Relaxation rate of a birth–death process with inflow

A count n = 0, 1, 2, … rises by one at rate b(n) = 16 (inflow) and falls by one at rate d(n) = n + 0.1n(n − 1) + 0.1n(n − 1)(n − 2) (decay + pairwise competition + three-body loss). Bound the generator's gap Δ, with no cut-off on n.

Bounds are rounded outwards (lower ones down, upper ones up), and the constant B in Hardy's inequality is rounded up. Percentages come from the printed bounds.

For any observable f, the differences f(n+1) − f(n) decay under a tridiagonal matrix whose row n is −d(n), a(n) = b(n) + d(n+1), −b(n+1). Constants drop out, so its lowest level is Δ. A positive trial vector with successive ratios v(n) gives Chen's Barta-type bound Δ ≥ inf κ(n), κ = a(n) − d(n)/v(n−1) − b(n+1)v(n).
With v = 1, κ = 0.3n² − 0.1n + 1, and runs 1, 1.2, 2, 3.4, 5.4, 8, …. Its least value is at n = 0, so Δ ≥ 1.

From π(n+1)/π(n) = b(n)/d(n+1), the equilibrium π runs 0.00024, 0.0038, 0.028, 0.107, 0.224, 0.276, 0.210, 0.105, 0.035, 0.0085, …, with median 5. Hardy's inequality gives Δ ≥ 1/(4B), where B is the largest product of a tail's probability and the resistance Σ1/(πb) between it and the median. From the unrounded π, the largest on each side are 0.1387 × 0.8648 for n ≤ 3 and 0.3607 × 0.2263 for n ≥ 6. So Δ ≥ 1/(4 × 0.12) ≥ 2.08.

To force κ ≥ x, take p(n) = b(n+1)v(n) from the pivots p(n) = a(n) − x − b(n)d(n)/p(n−1):
n | b | d | a | p at x = 6.5, rounded down | at 6.6, up
0 | 16 | 0 | 17 | 10.5 | 10.4
1 | 16 | 1 | 18.2 | 10.17 | 10.07
2 | 16 | 2.2 | 20.2 | 10.23 | 10.11
3 | 16 | 4.2 | 23.6 | 10.53 | 10.36
4 | 16 | 7.6 | 29 | 10.95 | 10.67
5 | 16 | 13 | 37 | 11.5 | 10.91
6 | 16 | 21 | 48.2 | 12.48 | 10.81
7 | 16 | 32.2 | 63.2 | 15.41 | 8.941
8 | 16 | 47.2 | 82.6 | 27.09 | −8.464
9 | 16 | 66.6 | 107 | – | –
As p(8) ≥ b(9), continue with v = 1. Then κ(9 + j) − 6.5 ≥ 0.3j² + 5.3j + 17.9 ≥ 0, so Δ ≥ 6.5. The pivot −8.464 shows that a finite block has a level at or below 6.6, so Δ ≤ 6.6.

The same two tests, with x optimized:
pivots kept | tail v | Δ ≥ | Δ ≤ | width over the best upper bound | seconds
2 | 1 | 1.18 | 13.6 | 189% | 0.03
3 | 1 | 1.89 | 11.4 | 145% | 0.03
5 | 1 | 4.36 | 8.46 | 63% | 0.04
7 | 1 | 6.25 | 6.95 | 11% | 0.03
9 | 1 | 6.548 | 6.583 | 0.53% | 0.03
10 | 1 | 6.5573 | 6.5623 | 0.076% | 0.03
12 | 1 | 6.55864 | 6.55870 | <0.001% | 0.04

So 6.55864 ≤ Δ ≤ 6.55870, a width of under 0.001% of the upper bound. Hardy reaches 32% of that bound, and v = 1 reaches 15%. The test function n has ⟨b⟩/Var n ≈ 16.0/2.10, about 1.16 times that bound (uncertified).